Ten pairs in 20 evenly spaced levels, with constant pairing

A grain has 20 twofold levels at ε₁, …, ε₂₀ = 0, 1, …, 19. With b_i† creating a pair in level i and n_i = b_i†b_i = 0 or 1, H = Σ 2ε_i n_i − Σ G_ij b_i†b_j, where G_ij = 0.2 for all i and j. Bound the lowest energy E of 20 electrons that are all paired (184,756 states).

Bounds are rounded outwards (lower ones down, upper ones up). Gaps come from the printed numbers.

The best single filling of ten levels gives E ≤ 90 − 2 = 88. Second-order perturbation theory lowers that by 0.2²/2 + 0.2²/4 + 0.2²/4 + 0.2²/6 + … (100 terms) ≈ 0.268, to 87.732, which the bounds below show to be over E. ⟨H⟩ is linear in the positive matrix P_ij = ⟨b_i†b_j⟩ of trace 10, and a single pair's energies are ≥ −0.30, 1.74, 3.76, 5.77, …, so E ≥ 10·(−0.30) = −3.00. Yang's cap of 10·11/20 = 11/2 on P's eigenvalues gives E ≥ (11/2)·(−0.30) + (9/2)·1.74 ≥ 6.18.

Projected BCS gives E ≤ 87.6402 and diagonalization gives E ≤ 87.6175, a gain of 0.3825 on the single filling, and gaps are shares of that. Minimizing ⟨H⟩ under more and more conditions that every state obeys (⪰ 0 marks a Gram matrix) gives lower bounds:
(1) P ⪰ 0, ⟨n_i⟩ ≤ 1 and Σ⟨n_i⟩ = 10 (210 moments, 70 ms): E ≥ 65.5805, gap 5761%. This optimum has |P(1,2)| = 1.00, above √((1 − ⟨n₁⟩)(1 − ⟨n₂⟩)) = √((1 − 1.00)(1 − 1.00)), which (2) forbids.
(2) Holes, ⟨b_i b_j†⟩ ⪰ 0 (210 moments, 90 ms): E ≥ 87.6103, gap 1.9%.
(3) Positive density matrices for all 190 sets of two levels (400 moments, 0.6 s): E ≥ 87.6103, no gain to these digits.
(4) ⟨n_i n_j⟩ ⪰ 0 and Σ_j ⟨n_i n_j⟩ = 10⟨n_i⟩ (400 moments, 0.6 s): E ≥ 87.6104, gap 1.9%.
(5) The 40 matrices ⟨m b_i†b_j + (1 − m) b_j b_i†⟩ ⪰ 0, with m = n_k or 1 − n_k and i, j ≠ k (400 moments, 1 s): E ≥ 87.6104, no gain to these digits.
At (5), dropping (2) gives 87.5968, (3) gives 87.6103 and (4) gives 87.6103.

Some of the moments at some of these optima (uncertified), beside the trial states':
optimum | (1) | (2) | (4) | projected BCS | diagonalization
⟨n₁⟩ | 1.00 | 1.00 | 1.00 | 1.00 | 1.00
⟨n₇⟩ | 1.00 | 1.00 | 1.00 | 1.00 | 1.00
⟨n₈⟩ | 1.00 | 0.99 | 0.99 | 0.99 | 0.99
⟨n₉⟩ | 1.00 | 0.99 | 0.99 | 0.99 | 0.99
⟨n₁₀⟩ | 0.49 | 0.96 | 0.96 | 0.98 | 0.96
⟨n₁₁⟩ | 0.19 | 0.04 | 0.04 | 0.02 | 0.04
⟨n₁₂⟩ | 0.10 | 0.01 | 0.01 | 0.01 | 0.01
⟨n₁₃⟩ | 0.06 | 0.01 | 0.01 | 0.01 | 0.01
⟨n₁₄⟩ | 0.04 | 0.005 | 0.005 | 0.004 | 0.004
⟨n₂₀⟩ | 0.01 | 0.001 | 0.001 | 0.0009 | 0.001
P(10,1) | 0.70 | 0.01 | 0.01 | 0.005 | 0.01
P(10,9) | 0.70 | 0.02 | 0.02 | 0.02 | 0.02
P(10,11) | 0.31 | 0.16 | 0.16 | 0.10 | 0.15
P(10,12) | 0.22 | 0.08 | 0.08 | 0.07 | 0.08
P(10,20) | 0.07 | 0.02 | 0.02 | 0.02 | 0.02
P's top eigenvalue | 10.00 | 1.11 | 1.11 | 1.09 | 1.10

So E is 87.6104 to 87.6175, with the lower bound from step (4), whose own certificate isn't printed. Other sectors are bounded by separate runs of step (5) and of the trial states. With levels 10 and 11 blocked by single electrons (energy 9 + 10) and nine pairs in the rest, the total is 88.9894 to 88.9903. Breaking that pair changes the energy by 1.3719 to 1.3799, against 1 without interaction. With levels 9 and 11 blocked by single electrons (energy 8 + 10) and nine pairs in the rest, the total is 89.9750 to 89.9762. Breaking that pair changes the energy by 2.3575 to 2.3658, against 2 without interaction.